Electron capture from Li²⁺ (n = 4) into Be³⁺ (n = 5)

An electron in ℝ³ has H = −½Δ − 4/r_A − 3/r_B in atomic units, with A and B fixed R apart. In ξ = (r_A+r_B)/R and η = (r_B−r_A)/R, the level 5dπ of BeLi⁶⁺ has axial angular momentum m = 1, 2 nodes in ξ and one node in η, and 6fπ has one more in η (the names are those of the united atom). How close do their energies E come for 11 ≤ R ≤ 18?

Bounds are rounded outwards (lower ones down, upper ones up). Percentages and the tables' bounds on the gap come from the printed numbers.

A's n = 5 parabolic state with n₁ = 2, n₂ = 1 has E ≈ −8/25 − 3/R + 45/(8R²) + 675/(16R³), and B's n = 4 state with n₂ = 0 has E ≈ −9/32 − 4/R + 16/R² − 32/R³. To order 1/R these uncertified curves meet at 1/(31/800) = 25.8, and with all their terms at 16.6. Their combinations have 1 + 0 = 1 or 2 nodes in η.

With E = −2p²/R², 2r_Ar_B(H−E) is the sum of X = −∂(ξ²−1)∂ + 1/(ξ²−1) + p²(ξ²−1) − 7Rξ on ξ > 1 and Y = −∂(1−η²)∂ + 1/(1−η²) + p²(1−η²) − Rη on |η| < 1. Both levels use X's third eigenvalue α, with Y's second or third β. Those never coincide, so 5dπ and 6fπ can't cross. As α + β grows with p and vanishes at a level, the level is above a trial energy exactly when α + β > 0 there. On Laguerre and Legendre series, X and Y are diagonal plus a sum of squares. Dropping the squares beyond a cut gives exact floors under α and β, and zeroing the coefficients beyond it gives ceilings.
At R = 14.75 and p = 7.345, 5dπ has α ≤ −39.48 and β ≤ 39.37, so α + β ≤ −0.11, and 6fπ has α ≥ −39.49 and β ≥ 39.57, so α + β ≥ 0.08. In Y, 53.95(1−η²) − 14.75η crests at η = −0.14 with the value 55.0, 15.6 above 5dπ's β ≈ 39.4, so the electron has to tunnel from B to A.

At 14.75, cuts at N Laguerre and L Legendre terms give:
N | L | 5dπ | 6fπ | apart by at least | time
4 | 4 | [−0.706, −0.486] | [−0.663, −0.442] | overlap | 10 ms
4 | 6 | [−0.545, −0.493] | [−0.524, −0.480] | overlap | 10 ms
4 | 8 | [−0.513, −0.494] | [−0.501, −0.493] | overlap | 10 ms
5 | 10 | [−0.49697, −0.49655] | [−0.49564, −0.49541] | 0.00091 | 10 ms
5 | 12 | [−0.49665, −0.49657] | [−0.49550, −0.49543] | 0.00107 | 10 ms
6 | 12 | [−0.49661, −0.49659] | [−0.49546, −0.49545] | 0.00113 | 10 ms

From 11 to 18 the two trade places. The last column has each one's probability (uncertified) of being on B's side of the crest in Y's potential.
R | 5dπ | 6fπ | gap ≤ | on B
11 | [−0.5548, −0.5547] | [−0.5450, −0.5449] | 0.0099 | 0.76, 0.25
14 | [−0.5057, −0.5056] | [−0.5040, −0.5039] | 0.0018 | 0.67, 0.33
14.5 | [−0.4995, −0.4994] | [−0.4983, −0.4982] | 0.0013 | 0.44, 0.56
14.75 | [−0.496596, −0.496595] | [−0.495451, −0.495450] | 0.00115 | 0.29, 0.71
15 | [−0.4939, −0.4938] | [−0.4927, −0.4926] | 0.0013 | 0.16, 0.84
15.5 | [−0.4889, −0.4888] | [−0.4872, −0.4871] | 0.0018 | 0.04, 0.96
18 | [−0.4679, −0.4678] | [−0.4634, −0.4633] | 0.0046 | <0.01, >0.99

A table says nothing between its rows, but the product RE falls as R grows, by the virial theorem. So on a stretch [x, y] the gap is at least (y × 6fπ's floor at y − x × 5dπ's ceiling at x)/y. For instance,
on [17.84, 18], (17.84×0.469 − 18×0.4634)/18 ≥ 0.00143;
on [17.69, 17.84], (17.69×0.4701 − 17.84×0.4647)/17.84 ≥ 0.00144;
on [17.55, 17.69], (17.55×0.4712 − 17.69×0.466)/17.69 ≥ 0.00147;
on [14.763, 14.778], (14.763×0.49645 − 14.778×0.49514)/14.778 ≥ 0.000806;
on [14.748, 14.763], (14.748×0.49661 − 14.763×0.49531)/14.763 ≥ 0.000795;
on [14.733, 14.748], (14.733×0.49678 − 14.748×0.49548)/14.748 ≥ 0.000794;
on [11.21, 11.41], (11.21×0.5505 − 11.41×0.5385)/11.41 ≥ 0.00235;
on [11, 11.21], (11×0.5547 − 11.21×0.5416)/11.21 ≥ 0.00270.
136 stretches prove a gap of at least 0.000700, 292 stretches (5.4 s) prove 0.00105, and 703 stretches (13 s) prove 0.00113. So the least gap is in [0.00113, 0.00115], which fixes it to 1.8%; its top end is 0.41% of Li²⁺'s n = 4 binding energy.